Entropy of a three-state model with anisotropic exclusions on the square lattice

Each site of the infinite square lattice is in one of the states a, b, c. Neighbours along x may not form the pairs bc or cc, and neighbours along y may not form the pairs bb or bc, in either order. All allowed configurations have weight 1. Bound κ = lim Z^(1/N), where Z sums these weights on a rectangle of N sites with free boundaries. The entropy per site is ln κ.

Bounds are rounded outwards (lower ones down, upper ones up), and the gaps between them come from the printed numbers.

Let λₙ and μₙ be the growth factors of Z per row on an open strip and on a cylinder, with rows of n sites along x. Building Z column by column instead uses a matrix S that is symmetric, because the weights are mirror symmetric. Rayleigh's principle for S, with half of a strip as trial vector, gives κ^(n−m) ≥ λₙ/λₘ for odd m < n, and tr Sⁿ gives κⁿ ≤ μₙ for even n (Calkin–Wilf).

Each growth factor is the top eigenvalue of a transfer matrix T. Rows equivalent under spatial symmetry form one class. Entry (i, j) sums the weights of all rows of class j that can follow one of class i. Rows that are forbidden, or that nothing can follow, are left out.

Strip of 1, on a, b, c: T = [1 1 1; 1 0 0; 1 0 1] has the characteristic factor x³ − 2x² − x + 1, so λ₁ ≈ 2.2470.
Strip of 2, on aa, ab, ac, bb: T = [1 2 2 1; 1 1 1 0; 1 1 2 0; 1 0 0 0] has the characteristic factor x⁴ − 4x³ − x² + 4x − 1, so λ₂ ≈ 4.0165. Closing it changes nothing, so μ₂ = λ₂.
Strip of 3, on aaa, aab, aac, aba, abb, aca, bab, bac, bbb, cac: T = [1 2 2 1 2 1 1 2 1 1; 1 1 1 1 1 1 0 0 0 0; 1 1 2 1 1 1 0 1 0 1; 1 2 2 0 0 0 1 2 0 1; 1 1 1 0 0 0 0 0 0 0; 1 2 2 0 0 1 1 2 0 1; 1 0 0 1 0 1 0 0 0 0; 1 0 1 1 0 1 0 0 0 0; 1 0 0 0 0 0 0 0 0 0; 1 0 2 1 0 1 0 0 0 1] maps (30, 16, 23, 21, 9, 24, 10, 13, 4, 18) to (229, 123, 177, 162, 69, 186, 75, 98, 30, 139), so 75/10 ≤ λ₃ ≤ 186/24. Numerically, λ₃ ≈ 7.6752.
Cylinder of 3, on aaa, aab, aac, abb, bbb: T = [1 3 3 3 1; 1 2 2 1 0; 1 2 3 1 0; 1 1 1 0 0; 1 0 0 0 0] has the characteristic factor x⁴ − 5x³ − 10x² + 2x + 1, so μ₃ ≈ 6.4897.
Strip of 4, on aaaa, aaab, aaac, aaba, aabb, aaca, abab, abac, abba, abbb, acab, acac, baab, baac, babb, bbac, bbbb, caac: T = [1 2 2 2 2 2 2 2 1 2 2 2 1 2 2 2 1 1; 1 1 1 2 1 2 1 1 1 1 1 1 0 0 0 0 0 0; 1 1 2 2 1 2 1 2 1 1 1 2 0 1 0 1 0 1; 1 2 2 1 1 1 1 1 0 0 1 1 1 2 1 1 0 1; 1 1 1 1 1 1 0 0 0 0 0 0 0 0 0 0 0 0; 1 2 2 1 1 2 1 1 0 0 2 2 1 2 1 1 0 1; 1 1 1 1 0 1 1 1 0 0 1 1 0 0 0 0 0 0; 1 1 2 1 0 1 1 1 0 0 1 1 0 1 0 0 0 1; 1 2 2 0 0 0 0 0 0 0 0 0 1 2 0 0 0 1; 1 1 1 0 0 0 0 0 0 0 0 0 0 0 0 0 0 0; 1 1 1 1 0 2 1 1 0 0 1 1 0 0 0 0 0 0; 1 1 2 1 0 2 1 1 0 0 1 2 0 1 0 0 0 1; 1 0 0 2 0 2 0 0 1 0 0 0 0 0 0 0 0 0; 1 0 1 2 0 2 0 1 1 0 0 1 0 0 0 0 0 0; 1 0 0 1 0 1 0 0 0 0 0 0 0 0 0 0 0 0; 1 0 1 1 0 1 0 0 0 0 0 0 0 0 0 0 0 0; 1 0 0 0 0 0 0 0 0 0 0 0 0 0 0 0 0 0; 1 0 2 2 0 2 0 2 1 0 0 2 0 0 0 0 0 1] maps (260, 145, 202, 172, 73, 206, 104, 137, 98, 42, 118, 162, 77, 112, 44, 58, 18, 157) to (3760, 2097, 2925, 2486, 1058, 2972, 1506, 1977, 1412, 607, 1712, 2345, 1114, 1615, 638, 840, 260, 2273), so 1412/98 ≤ λ₄ ≤ 1712/118. Numerically, λ₄ ≈ 14.460.
Cylinder of 4, on aaaa, aaab, aaac, aabb, abab, abac, abbb, acac, bbbb: T = [1 4 4 4 2 4 4 2 1; 1 3 3 2 1 2 1 1 0; 1 3 4 2 1 3 1 2 0; 1 2 2 1 0 0 0 0 0; 1 2 2 0 1 2 0 1 0; 1 2 3 0 1 2 0 1 0; 1 1 1 0 0 0 0 0 0; 1 2 4 0 1 2 0 2 0; 1 0 0 0 0 0 0 0 0] maps (129, 81, 100, 41, 59, 67, 24, 81, 10) to (1671, 1052, 1300, 532, 765, 865, 310, 1046, 129), so 129/10 ≤ μ₄ ≤ 1300/100. Numerically, μ₄ ≈ 12.966.

Each eigenvalue lies between a Rayleigh quotient and the largest ratio (Tv)ᵢ/vᵢ of a positive vector (Collatz–Wielandt), and what follows uses those enclosures unrounded, or the exact values. The table takes the best m, and gives the least gap so far in ln κ over the entropy, Δ ≈ 0.637 per site.
n | m | κ ≥ | κ ≤ | gap/Δ | time
2 | 1 | 1.7874 | 2.0042 | 18% | <0.01 s
3 | 1 | 1.8481 | – | 13% | <0.01 s
4 | 3 | 1.8839 | 1.8976 | 1.1% | <0.01 s
5 | 3 | 1.8875 | – | 0.84% | <0.01 s
6 | 5 | 1.8895 | 1.8908 | 0.11% | 0.01 s
7 | 5 | 1.88979 | – | 0.084% | <0.01 s
8 | 7 | 1.88991 | 1.89006 | 0.012% | 0.05 s
9 | 7 | 1.88992 | – | 0.012% | 0.04 s
10 | 9 | 1.889931 | 1.889953 | 0.0018% | 0.9 s
11 | 9 | 1.889931 | – | 0.0018% | 0.7 s
12 | 11 | 1.8899322 | 1.8899360 | 0.00032% | 8 s

Parity matters here: λ₃/λ₂ = 1.911 exceeds κ and μ₃^(1/3) = 1.865 is below κ. The trial vector may also weight the states a, b, c along each side of the strip: (5, 4, 3) lifts √(λ₃/λ₁) from 1.8481 to 1.8888, and (5, 4, 3) lifts √(λ₅/λ₃) from 1.887579 to 1.889921. Strips and cylinders with rows along y give 1.88991 ≤ κ ≤ 1.89006 up to n = 8.

Altogether 0.6365409 ≤ ln κ ≤ 0.6365430. With activities exp(∓0.005) for state a, μ₁₂ gives κ ≤ 1.8834017 and κ ≤ 1.8964967. By convexity, with κ ≥ 1.8899322, its share ρ of the sites obeys 0.6922 ≤ ρ ≤ 0.6935.